Gap of a valence-bond solid of spins 3/2 and 2

An infinite chain repeats the sites A, B, C, D, E, F, of spins 3/2, 3/2, 3/2, 3/2, 2, 2. H = Σhᵢ has P(3) on AB, P(2) + 2P(3) on BC, P(3) on CD, P(5/2) + 2P(7/2) on DE, P(3) + 2P(4) on EF and P(5/2) + 2P(7/2) on FA, where P(J) projects two neighbours on total spin J. Bound the bulk gap Δ.

All bounds are rounded outwards (lower ones down, upper ones up). The percentage width comes from the printed bounds, as does the percentage after “at least”, which is rounded down.

The ground state Ω has n = 1, 2, 1, 2, 2, 2 spin-½ singlets on AB, BC, CD, DE, EF, FA, which caps J at 2, 1, 2, 3/2, 2, 3/2, and is unique by the AKLT argument. With x = Sᵢ·Sᵢ₊₁:
AB, CD: J = 0, 1, 2, 3 has x = −15/4, −11/4, −3/4, 9/4, so h = (4x + 15)(4x + 11)(4x + 3)/5760
BC: J = 0, 1, 2, 3 has x = −15/4, −11/4, −3/4, 9/4, so h = −(4x + 15)(4x + 11)(4x − 17)/1920
DE, FA: J = 1/2, 3/2, 5/2, 7/2 has x = −9/2, −3, −1/2, 3, so h = −(2x + 9)(x + 3)(5x − 29)/630
EF: J = 0, 1, 2, 3, 4 has x = −6, −5, −3, 0, 4, so h = −(x + 6)(x + 5)(x + 3)(5x − 28)/2520

Upper bounds. The single mode ΣuᵢSᵢᶻΩ is orthogonal to Ω. Sᵢᶻ raises a bond's total spin J by at most 1, so the bond costs K|uᵢ − uᵢ₊₁|², with K the product of the top J's probability, the mean squared matrix element and the first penalty. Correlations are ⟨SᵢᶻSⱼᶻ⟩ = (Sᵢ+1)(Sⱼ+1)/3 times −n/(n+2) for each bond between.
bond | J: probability | squared element | K | −n/(n+2)
AB | 0: 1/6, 1: 5/12, 2: 5/12 | 2 → 3: 7/20 | 7/48 | −1/3
BC | 0: 3/8, 1: 5/8 | 1 → 2: 2/3 | 5/12 | −1/2
CD | 0: 1/6, 1: 5/12, 2: 5/12 | 2 → 3: 7/20 | 7/48 | −1/3
DE | 1/2: 1/2, 3/2: 1/2 | 3/2 → 5/2: 7/10 | 7/20 | −1/2
EF | 0: 1/5, 1: 9/20, 2: 7/20 | 2 → 3: 4/5 | 7/25 | −1/2
FA | 1/2: 1/2, 3/2: 1/2 | 3/2 → 5/2: 7/10 | 7/20 | −1/2
For uᵢ = (−1)ⁱ a cell has energy 1013/150 and squared norm 13594/429, so Δ ≤ 0.214. Multiplying uᵢ by 3, 2, 2, 3, 4, 4 on A, B, C, D, E, F changes these to 39707/600 and 272773/858, so Δ ≤ 0.209. Optimizing a plane wave that alters Ω's matrix-product tensors on 1, 2, 3 sites (26, 109, 397 parameters, 0.5 s) gives Δ ≤ 0.203, 0.1732, 0.1715 at a phase per cell of 0. On 2 sites, waves with Sᶻ = 0, 1, 2 give 0.1732, 0.1732, 0.479.

On three sites the penalized spins of the two bonds overlap by 6j symbols. The lowest sectors of h₁ + h₂ with several states in which both bonds can be penalized:
sites | total spin | bond spins | overlaps | least nonzero level
ABC | 3/2 | 3 × 2,3 | [[√35/20,1/20]] | 400E³ − 1600E² + 1963E − 728 = 0, E = 0.7023
ABC | 5/2 | 3 × 2,3 | [[√10/5,1/5]] | 25E³ − 100E² + 113E − 28 = 0, E = 0.3429
ABC | 7/2 | 3 × 2,3 | [[√3/2,1/2]] | 3/2
CDE | 1 | 3 × 5/2 | [[√2/10]] | 50E² − 100E + 49 = 0, E = (10 − √2)/10
CDE | 2 | 3 × 5/2,7/2 | [[3√21/35,√7/35]] | 175E³ − 700E² + 846E − 294 = 0, E = 0.6031
CDE | 3 | 3 × 5/2,7/2 | [[9√7/35,√70/35]] | 175E³ − 700E² + 774E − 168 = 0, E = 0.2855
DEF | 3/2 | 5/2,7/2 × 3 | [[3√21/35], [√7/35]] | 175E³ − 700E² + 846E − 294 = 0, E = 0.6031
DEF | 5/2 | 5/2,7/2 × 3,4 | [[13√14/70,3√30/70], [3√42/70,√10/70]] | 12250E⁴ − 73500E³ + 149995E² − 113420E + 18816 = 0, E = 0.2265
DEF | 7/2 | 5/2,7/2 × 3,4 | [[2√105/35,4/7], [√70/14,√6/14]] | 245E³ − 1470E² + 2736E − 1539 = 0, E = 1.057
BCD has the same least levels as ABC.
FAB has the same least levels as CDE.
EFA has the same least levels as DEF.
Over all sectors, listed or not, the nonzero levels are at least 0.3429 on ABC and BCD; 0.2855 on CDE and FAB; 0.2264 on DEF and EFA. As H² ≥ Σ(hᵢ + hᵢ₊₁)² − Σhᵢ², and h² is at most its largest weight times h, H² ≥ γH holds with γ, set by EF, equal to 0.2264 + 0.2264 − 2, which is not positive.

Lower bounds. Let εₘ be the least nonzero level of m consecutive terms with open ends. Terms more than 1 apart commute, so their products are ≥ 0, and ‖h‖ ≤ 2. Squaring the block and adding its translates, as Knabe did, then gives Δ ≥ (mεₘ − 2)/(m − 1), which no length below makes positive. More flexibly, a semidefinite program makes Σᵢⱼhᵢhⱼ/(m − |i − j|) − γΣhᵢ/m + Y⊗1 − 1⊗Y ≥ 0 on the block, where Y acts on the excited states of m − 1 terms, within each total spin. Over all translates Y cancels and only distant products are missing, so H² ≥ γH and Δ ≥ γ.
m | largest matrix | εₘ ≥ | its total spin and sites | unknowns in Y | γ | seconds
2 | 4 | 0.2264 | 5/2, DEF | 10 | fails (≈ −0.48) | 0.09
3 | 13 | 0.2041 | 1, DEFA | 126 | 0.0811 | 0.4
4 | 46 | 0.1877 | 5/2, CDEFA | 1576 | 0.1648 | 3
5 | 160 | 0.1892 | 1, CDEFAB | – | not run | 0.7

What mattered at m = 4. Each version of that inequality is limited by a worst block state (uncertified), whose products at distance 0, 1, … add up to about the best γ, in units of its energy. With Y = 0 it has 16, 34, 34, 16% of its energy on successive terms (averaged over degenerate states), whereas Y forces equal shares, on average over where the block starts.
version | % of its energy in the leading parts of h | products by distance | γ
Y = 0 | EF(3): 41, DE(5/2): 23, FA(5/2): 23, AB(3): 5, the rest: 8 | 1.025, −1.205, 0.150, 0.002 | none
no products beyond distance 1 | EF(3): 27, DE(5/2): 20, FA(5/2): 20, AB(3): 11, the rest: 22 | 1.037, −1.131 | none
full | EF(3): 29, DE(5/2): 20, FA(5/2): 20, AB(3): 11, the rest: 20 | 1.019, −0.982, 0.125, 0.003 | 0.1648

So 0.1648 ≤ Δ ≤ 0.1715, a width of 3.9% of the upper bound. The bound from the best explicit u above is too high by at least 21%.